From DQG towards DQG+T1+T2, one inequality at a time: 1,2,4-triazine (C₃H₃N₃), (6e, 6o)

The model geometry is planar Cs, with these bond lengths in Å: C1–C2 1.40; C1–N3 1.32; C2–N1 1.32; N1–N2 1.30; C3–N2 1.32; C3–N3 1.33; C1–H1 1.08; C2–H2 1.08; C3–H3 1.08. Angles: N3–C1–C2 120°, N1–C2–C1 121°, C3–N3–C1 115°, H1–C1–C2 123°, H2–C2–C1 123°, H3–C3–N3 117°. H is the Coulomb Hamiltonian of 6 electrons in the 6 natural orbitals of a ¹A′ CASSCF/def2-SVP solution, with 18 inner orbitals (18 a′) kept full. This finite model is defined by its integrals in double precision, and its lower bounds say nothing about the continuum.

Orbitals (Cs labels; main atomic weights):
1 (a″): π(C–C, C–N, N–N); N3 2p 20%, C1 2p 18%, N1 2p 17%
2 (a″): π(C–C, C–N); C2 2p 32%, C3 2p 31%, N2 2p 18%
3 (a″): π(N1–N2, C1–N3); N3 2p 30%, N1 2p 29%, N2 2p 22%
4 (a″): π*(N1–N2, C1–N3); N1 2p 32%, N3 2p 25%, C1 2p 21%
5 (a″): π*(C–C, C–N); C3 2p 38%, C2 2p 28%, N2 2p 15%
6 (a″): π*(C–C, C–N, N–N); C1 2p 21%, C2 2p 19%, N3 2p 18%

The determinant Φ with occupations |222000⟩ lies at −278.4207 hartree. E is H's lowest singlet eigenvalue, in millihartree (mEh) from there, and −E will be called the correlation energy. Starting from the DQG lower bound, how much does each short violated inequality of type T1 or T2 buy?

Energy bounds are rounded outwards (lower ones down, upper ones up). The gaps and percentages that follow come from the printed numbers.

⟨H⟩ is linear in the one- and two-electron density matrices (the moments), so its minimum under conditions that every state obeys is a lower bound, here certified in interval arithmetic. The minimizing moments are called the optimum. With annihilators a, occupations n = a†a and their total N, ⟨B†B⟩ ≥ 0 for any linear combination B of monomials aa (D), a†a† (Q) or a†a (G). For aaa (T1) or a†aa (T2), the three-electron terms cancel in ⟨B†B + BB†⟩ ≥ 0. The moments are spin-invariant, and obey the sum rules ⟨X(N − 6)⟩ = ⟨XS_z⟩ = 0 for X = 1 or a†a.

Full CI (175 ¹A′ functions) gives a state Ψ with the leading weights |222000⟩ 0.875, |211110⟩ 0.034, |220200⟩ 0.024, |202020⟩ 0.021, |121101⟩ 0.016, |112011⟩ 0.012 and occupations 1.955, 1.897, 1.889, 0.117, 0.100, 0.043. Ψ proves E ≤ −89.401 and is numerically exact, so a lower bound's gap to that is its own slack. DQG gives E ≥ −103.70, a gap of 16% of the correlation energy, and DQG+T1+T2 gives E ≥ −89.983 (0.65%, in 1.3 s). Each step below finds a few monomials that expose a violation in the last optimum, imposes the condition on all their combinations (a small block of its matrix), and minimizes again. Progress is given as a share of the way from DQG to DQG+T1+T2. Moments are uncertified, and those of the DQG optimum include the occupations 1.944, 1.885, 1.880, 0.127, 0.110, 0.055.

Step 1. The optimum violates T2 on orbitals 1 [π(C–C, C–N, N–N)], 2 [π(C–C, C–N)] and 4 [π*(N1–N2, C1–N3)]. Take B₁ = a†₁↓a₄↑a₂↑ and B₂ = a†₂↓a₄↑a₁↑ (braces are anticommutators).
rounded mean of | Ψ | DQG
{B₁†, B₁} = (1−n₁↓)n₂↑n₄↑ + n₁↓(1−n₂↑)(1−n₄↑) = n₁↓ − n₁↓n₂↑ − n₁↓n₄↑ + n₂↑n₄↑ | 0.029 | 0.030
{B₂†, B₂} = n₁↑(1−n₂↓)n₄↑ + (1−n₁↑)n₂↓(1−n₄↑) | 0.011 | −0.003
{B₁†, B₂} = −[n₄↑ + (1−n₄↑)]a†₂↑a†₂↓a₁↓a₁↑ = −a†₂↑a†₂↓a₁↓a₁↑ | −0.009 | −0.016
The last column's −0.003 for B₂ is already impossible, and the cross term makes it worse. For B = B₁ + 2B₂, ⟨B†B + BB†⟩ = 0.030 − 4×0.003 − 4×0.016 = −0.046, against 0.037 in Ψ. Then E ≥ −103.23, up by 0.47, and 3.4% of the way.

Step 2. The optimum violates T2 on orbitals 1 [π(C–C, C–N, N–N)], 3 [π(N1–N2, C1–N3)] and 5 [π*(C–C, C–N)]. For B = a†₃↓a₅↑a₁↑, {B†, B} = n₁↑(1−n₃↓)n₅↑ + (1−n₁↑)n₃↓(1−n₅↑) = n₃↓ − n₁↑n₃↓ + n₁↑n₅↑ − n₃↓n₅↑ has the mean 0.010 in Ψ, but −0.006 in that optimum. Then E ≥ −103.11, up by 0.12, and 4.3% of the way.

Step 3. The optimum violates T2 on orbitals 1 [π(C–C, C–N, N–N)], 3 [π(N1–N2, C1–N3)] and 5 [π*(C–C, C–N)]. Take B₁ = a†₁↓a₅↑a₃↑ and B₂ = a†₃↓a₅↑a₁↑.
rounded mean of | Ψ | after step 2
{B₁†, B₁} = (1−n₁↓)n₃↑n₅↑ + n₁↓(1−n₃↑)(1−n₅↑) = n₁↓ − n₁↓n₃↑ − n₁↓n₅↑ + n₃↑n₅↑ | 0.031 | 0.031
{B₂†, B₂} = n₁↑(1−n₃↓)n₅↑ + (1−n₁↑)n₃↓(1−n₅↑) | 0.010 | 0.000
{B₁†, B₂} = −[n₅↑ + (1−n₅↑)]a†₃↑a†₃↓a₁↓a₁↑ = −a†₃↑a†₃↓a₁↓a₁↑ | −0.011 | −0.016
In the last column B₂ has a mean square of about zero, which by Cauchy–Schwarz leaves no room for such a cross term. For B = B₁ + 2B₂, ⟨B†B + BB†⟩ = 0.031 + 4×0.000 − 4×0.016 = −0.033, against 0.027 in Ψ. Then E ≥ −102.74, up by 0.37, and 7.0% of the way.

Step 4. The optimum violates T2 on orbitals 2 [π(C–C, C–N)], 4 [π*(N1–N2, C1–N3)] and 6 [π*(C–C, C–N, N–N)]. Take B₁ = a†₆↓a₄↑a₂↑ and B₂ = a†₄↓a₆↑a₂↑.
rounded mean of | Ψ | after step 3
{B₁†, B₁} = n₂↑n₄↑(1−n₆↓) + (1−n₂↑)(1−n₄↑)n₆↓ = n₆↓ + n₂↑n₄↑ − n₂↑n₆↓ − n₄↑n₆↓ | 0.032 | 0.031
{B₂†, B₂} = n₂↑(1−n₄↓)n₆↑ + (1−n₂↑)n₄↓(1−n₆↑) | 0.010 | 0.003
{B₁†, B₂} = −[n₂↑ + (1−n₂↑)]a†₄↑a†₄↓a₆↓a₆↑ = −a†₄↑a†₄↓a₆↓a₆↑ | −0.010 | −0.017
In the last column the cross term's size exceeds the Cauchy–Schwarz limit √(0.031×0.003) = 0.010. For B = B₁ + 2B₂, ⟨B†B + BB†⟩ = 0.031 + 4×0.003 − 4×0.017 = −0.025, against 0.032 in Ψ. Then E ≥ −102.58, up by 0.16, and 8.2% of the way.

Step 5. The optimum violates T2 on orbitals 3 [π(N1–N2, C1–N3)], 5 [π*(C–C, C–N)] and 6 [π*(C–C, C–N, N–N)]. Take B₁ = a†₆↓a₅↑a₃↑ and B₂ = a†₅↓a₆↑a₃↑.
rounded mean of | Ψ | after step 4
{B₁†, B₁} = n₃↑n₅↑(1−n₆↓) + (1−n₃↑)(1−n₅↑)n₆↓ = n₆↓ + n₃↑n₅↑ − n₃↑n₆↓ − n₅↑n₆↓ | 0.029 | 0.027
{B₂†, B₂} = n₃↑(1−n₅↓)n₆↑ + (1−n₃↑)n₅↓(1−n₆↑) | 0.009 | 0.000
{B₁†, B₂} = −[n₃↑ + (1−n₃↑)]a†₅↑a†₅↓a₆↓a₆↑ = −a†₅↑a†₅↓a₆↓a₆↑ | −0.007 | −0.013
In the last column B₂ has a mean square of about zero, which by Cauchy–Schwarz leaves no room for such a cross term. For B = B₁ + 2B₂, ⟨B†B + BB†⟩ = 0.027 + 4×0.000 − 4×0.013 = −0.025, against 0.037 in Ψ. Then E ≥ −102.46, up by 0.12, and 9.0% of the way.

Step 6. The optimum violates T2 on orbitals 1 [π(C–C, C–N, N–N)], 2 [π(C–C, C–N)], 3 [π(N1–N2, C1–N3)], 4 [π*(N1–N2, C1–N3)] and 6 [π*(C–C, C–N, N–N)]. Take B₁ = a†₂↓a₆↑a₃↑, B₂ = a†₁↓a₄↑a₂↑ and B₃ = a†₂↓a₄↑a₁↑, with {B₁†, B₂} = 0.
rounded mean of | Ψ | after step 5
{B₁†, B₁} = (1−n₂↓)n₃↑n₆↑ + n₂↓(1−n₃↑)(1−n₆↑) = n₂↓ − n₂↓n₃↑ − n₂↓n₆↑ + n₃↑n₆↑ | 0.0377 | 0.0359
{B₂†, B₂} = (1−n₁↓)n₂↑n₄↑ + n₁↓(1−n₂↑)(1−n₄↑) | 0.0291 | 0.0272
{B₃†, B₃} = n₁↑(1−n₂↓)n₄↑ + (1−n₁↑)n₂↓(1−n₄↑) | 0.0110 | 0.0091
{B₁†, B₃} = [(1−n₂↓) + n₂↓]a†₃↑a†₆↑a₄↑a₁↑ = a†₃↑a†₆↑a₄↑a₁↑ | −0.0138 | −0.0152
{B₂†, B₃} = −[n₄↑ + (1−n₄↑)]a†₂↑a†₂↓a₁↓a₁↑ = −a†₂↑a†₂↓a₁↓a₁↑ | −0.0091 | −0.0157
For B = B₁ + B₂ + 2B₃, the last column gives ⟨B†B + BB†⟩ = 0.0359 + 0.0272 + 4×0.0091 − 4×0.0152 − 4×0.0157 = −0.0241, against 0.0192 in Ψ. Then E ≥ −102.09, up by 0.37, and 12% of the way.

Step 7. The optimum violates T2 on orbitals 2 [π(C–C, C–N)], 3 [π(N1–N2, C1–N3)], 4 [π*(N1–N2, C1–N3)], 5 [π*(C–C, C–N)] and 6 [π*(C–C, C–N, N–N)]. Take B₁ = a†₆↓a₃↑a₂↑, B₂ = a†₄↓a₆↑a₅↑ and B₃ = a†₆↓a₅↑a₄↑, with {B₁†, B₂} = 0.
rounded mean of | Ψ | after step 6
{B₁†, B₁} = n₂↑n₃↑(1−n₆↓) + (1−n₂↑)(1−n₃↑)n₆↓ = n₆↓ + n₂↑n₃↑ − n₂↑n₆↓ − n₃↑n₆↓ | 0.8901 | 0.8990
{B₂†, B₂} = (1−n₄↓)n₅↑n₆↑ + n₄↓(1−n₅↑)(1−n₆↑) | 0.0364 | 0.0384
{B₃†, B₃} = n₄↑n₅↑(1−n₆↓) + (1−n₄↑)(1−n₅↑)n₆↓ | 0.0127 | 0.0105
{B₁†, B₃} = [(1−n₆↓) + n₆↓]a†₂↑a†₃↑a₅↑a₄↑ = a†₂↑a†₃↑a₅↑a₄↑ | −0.0755 | −0.0886
{B₂†, B₃} = [n₅↑ + (1−n₅↑)]a†₆↑a†₆↓a₄↓a₄↑ = a†₆↑a†₆↓a₄↓a₄↑ | 0.0098 | 0.0158
For B = B₁ − 3B₂ + 7B₃, the last column gives ⟨B†B + BB†⟩ = 0.8990 + 9×0.0384 + 49×0.0105 − 14×0.0886 − 42×0.0158 = −0.1449, against 0.3714 in Ψ. Then E ≥ −101.89, up by 0.20, and 13% of the way.

Step 8. The optimum violates T1 on orbitals 1 [π(C–C, C–N, N–N)], 2 [π(C–C, C–N)], 3 [π(N1–N2, C1–N3)], 4 [π*(N1–N2, C1–N3)], 5 [π*(C–C, C–N)] and 6 [π*(C–C, C–N, N–N)]. Take B₁ = a₆↓a₅↑a₁↑, B₂ = a₅↓a₅↑a₂↑ and B₃ = a₅↑a₄↓a₃↑.
rounded mean of | Ψ | after step 7
{B₁†, B₁} = n₁↑n₅↑n₆↓ + (1−n₁↑)(1−n₅↑)(1−n₆↓) = 1 − n₁↑ − n₅↑ − n₆↓ + n₁↑n₅↑ + n₁↑n₆↓ + n₅↑n₆↓ | 0.0102 | 0.0099
{B₂†, B₂} = n₂↑n₅↑n₅↓ + (1−n₂↑)(1−n₅↑)(1−n₅↓) | 0.0062 | 0.0081
{B₃†, B₃} = n₃↑n₄↓n₅↑ + (1−n₃↑)(1−n₄↓)(1−n₅↑) | 0.0067 | 0.0034
{B₁†, B₂} = [n₅↑ + (1−n₅↑)]a†₁↑a†₆↓a₅↓a₂↑ = a†₁↑a†₆↓a₅↓a₂↑ | −0.0033 | −0.0058
{B₁†, B₃} = −[n₅↑ + (1−n₅↑)]a†₁↑a†₆↓a₄↓a₃↑ = −a†₁↑a†₆↓a₄↓a₃↑ | 0.0049 | 0.0068
{B₂†, B₃} = −[n₅↑ + (1−n₅↑)]a†₂↑a†₅↓a₄↓a₃↑ = −a†₂↑a†₅↓a₄↓a₃↑ | 0.0021 | 0.0037
For B = B₁ + B₂ − B₃, the last column gives ⟨B†B + BB†⟩ = 0.0099 + 0.0081 + 0.0034 − 2×0.0058 − 2×0.0068 − 2×0.0037 = −0.0112, against 0.0025 in Ψ. Then E ≥ −100.97, up by 0.92, and 20% of the way.

Some later steps, taken in the same way:
step | type | the block's lowest eigenvalue | E ≥ | of the way | gap over −E
10 | T1 | −0.0019 | −100.68 | 22% | 13%
15 | T1 | −0.0018 | −100.31 | 25% | 12%
20 | T1 | −0.0016 | −99.88 | 28% | 12%
30 | T2 | −0.0012 | −99.30 | 32% | 11%
40 | T1 | −0.00063 | −98.86 | 35% | 11%

At step 10, withdrawing the block of step 1, 2, 3, 4, 5, 6, 7 or 8 would cost under 0.01, under 0.01, under 0.01, under 0.01, under 0.01, 0.33, 0.24 or 0.97 mEh. After step 40, the whole matrices still have an eigenvalue of −0.010 in T1 and −0.015 in T2.